Building a superpotential for a Song–Lin-type potential for charmonium, one function at a time

In the continuum in three dimensions, H = −0.625∇² + V(r), in GeV and GeV⁻¹, for two quarks of mass 1.6, with V(r) = −0.6/√r + 0.5√r. Bound the lowest level E with ℓ = 2 and with ℓ = 4 by factorizing H. Errors are relative to the kinetic energy.

Bounds are rounded outwards (lower ones down, upper ones up). Errors come from the printed numbers, unless stated otherwise.

For ℓ = 2 and any φ(r), let A = d/dr − 3/r + φ. On reduced radial functions H = 0.625A†A + L, where L = V + 0.625(φ′ + 6φ/r − φ²), so E ≥ inf L (Barta), as A†A ≥ 0. If the solution of Au = 0 has a finite norm and energy, it gives the upper bound ⟨L⟩. Maximizing inf L is a convex problem. Of 29 candidate terms, each step adds the one that does best and can be rounded and proved in interval arithmetic, with near ties going to the shorter formula. A few of the others, picked by rank, are compared with it, using unrounded and uncertified optima. The tables give each step's bounds, L at a few radii, and the time to round and prove the lower bound. Errors are measured from the middle of the node count's interval.

1. Alone, r^(1/4) leaves an error of 8.5%. Using a constant instead would make it 2.0 times as large, and using 1/(20 + r) instead would make it 2.6 times as large. With φ = 0.5r^(1/4), L = 1.953125/r^(3/4) − 0.6/√r + 0.34375√r ≥ 1.077, tightest at r ≈ 4.2. Here u = r³ exp(−0.4r^(5/4)).
2. Adding r e^(−0.05r) removes 95% of the error. That gain would be 97% as large with r/(4 + r²), 5.1% with 1/(5 + r) and under 1% with 1/r. With φ = 0.253r^(1/4) + 0.101r e^(−0.05r), L = 0.98828125/r^(3/4) − 0.6/√r + 0.459994375√r + 0.441875e^(−0.05r) − 0.00315625r e^(−0.05r) − 0.03194125r^(5/4) e^(−0.05r) − 0.006375625r²e^(−0.1r) ≥ 1.1042, tightest at r ≈ 3.5 and 7.3. Here u = r³ exp(−0.2024r^(5/4) + 40.4e^(−0.05r) + 2.02r e^(−0.05r)).
3. Adding r/√(4 + r²) removes 83% of the error. That gain would be 93% as large with r/(1 + r²), 9.1% with 1/(2 + r) and under 1% with 1/r. With φ = 0.13r^(1/4) + 0.1095r e^(−0.05r) + 0.1598r/√(4 + r²), φ′ = 0.0325/r^(3/4) + 0.005475(20 − r)e^(−0.05r) + 0.6392/(4 + r²)^(3/2) and L ≥ 1.10537, tightest at r ≈ 3.3 and 5.7.

A validated node count gives 1.10560961 < E < 1.10560962, with a kinetic energy near 0.337.
step | lower | error | upper | error | L(2) | L(3.1) | L(4.5) | L(6.1) | L(9) | time
1 | 1.077 | 8.5% | 1.1084 | 0.83% | 1.223 | 1.100 | 1.079 | 1.109 | 1.207 | 10 ms
2 | 1.1042 | 0.42% | 1.105630 | 0.0060% | 1.1184 | 1.1047 | 1.1048 | 1.1047 | 1.1064 | 40 ms
3 | 1.10537 | 0.071% | 1.1056122 | 0.00077% | 1.10602 | 1.10539 | 1.10545 | 1.10542 | 1.11208 | 80 ms

Refitting without one term multiplies the final unrounded error by ∞ (r^(1/4)), 99 (r e^(−0.05r)) and 5.8 (r/√(4 + r²)). At step 3 the dual optimum (uncertified), the lowest-energy distribution that these terms can't rule out, puts probabilities 0.007, 0.455 and 0.538 at r ≈ 1.13, 3.18 and 5.84. Its ⟨r⟩ ≈ 4.60 and ⟨V⟩ ≈ 0.769 compare with the true 4.60 and 0.768.

For ℓ = 4, L = V + 0.625(φ′ + 10φ/r − φ²).

1. Alone, r^(1/4) leaves an error of 5.9%. Using a constant instead would make it 1.9 times as large, and using 1/(20 + r) instead would make it 2.8 times as large. With φ = 0.5r^(1/4), L = 3.203125/r^(3/4) − 0.6/√r + 0.34375√r ≥ 1.426, tightest at r ≈ 6.9. Here u = r⁵ exp(−0.4r^(5/4)).
2. Adding r/(400 + r²) removes 97% of the error. That gain would be 98% as large with r e^(−0.05r). With φ = 0.233r^(1/4) + 26.56r/(400 + r²), L = 1.49265625/r^(3/4) − 0.6/√r + 0.466069375√r + 182.6/(400 + r²) − 7.7356r^(5/4)/(400 + r²) − 474.096r²/(400 + r²)² ≥ 1.44817, tightest at r ≈ 5.0 and 8.3. Here u = r⁵ (400 + r²)^(−13.28) exp(−0.1864r^(5/4)).
3. Adding r e^(−0.04r²) removes 77% of the error. That gain would be 8.8% as large with r/(4 + r²). With φ = 0.163r^(1/4) + 32.86r/(400 + r²) + 0.0157r e^(−0.04r²), φ′ = 0.04075/r^(3/4) − 32.86(20 + r)(r − 20)/(400 + r²)² + 0.000628(25 − 2r²)e^(−0.04r²) and L ≥ 1.44869, tightest at r ≈ 6.0 and 8.9.

A validated node count gives 1.44884481 < E < 1.44884482, with a kinetic energy near 0.384.
step | lower | error | upper | error | L(3) | L(5.1) | L(6.8) | L(8.6) | L(10) | time
1 | 1.426 | 5.9% | 1.4516 | 0.72% | 1.654 | 1.454 | 1.427 | 1.441 | 1.467 | 10 ms
2 | 1.44817 | 0.18% | 1.448856 | 0.0029% | 1.4619 | 1.44819 | 1.44849 | 1.44822 | 1.44998 | 40 ms
3 | 1.44869 | 0.040% | 1.4488473 | 0.00065% | 1.44914 | 1.44875 | 1.44874 | 1.44871 | 1.44904 | 80 ms

At step 3 the dual optimum (uncertified), the lowest-energy distribution that these terms can't rule out, puts probabilities 0.065, 0.573 and 0.362 at r ≈ 3.54, 5.95 and 8.89. Its ⟨r⟩ ≈ 6.86 and ⟨V⟩ ≈ 1.07 compare with the true 6.86 and 1.07.

These factorizations alone put the excitation energy between 0.34307 and 0.34348.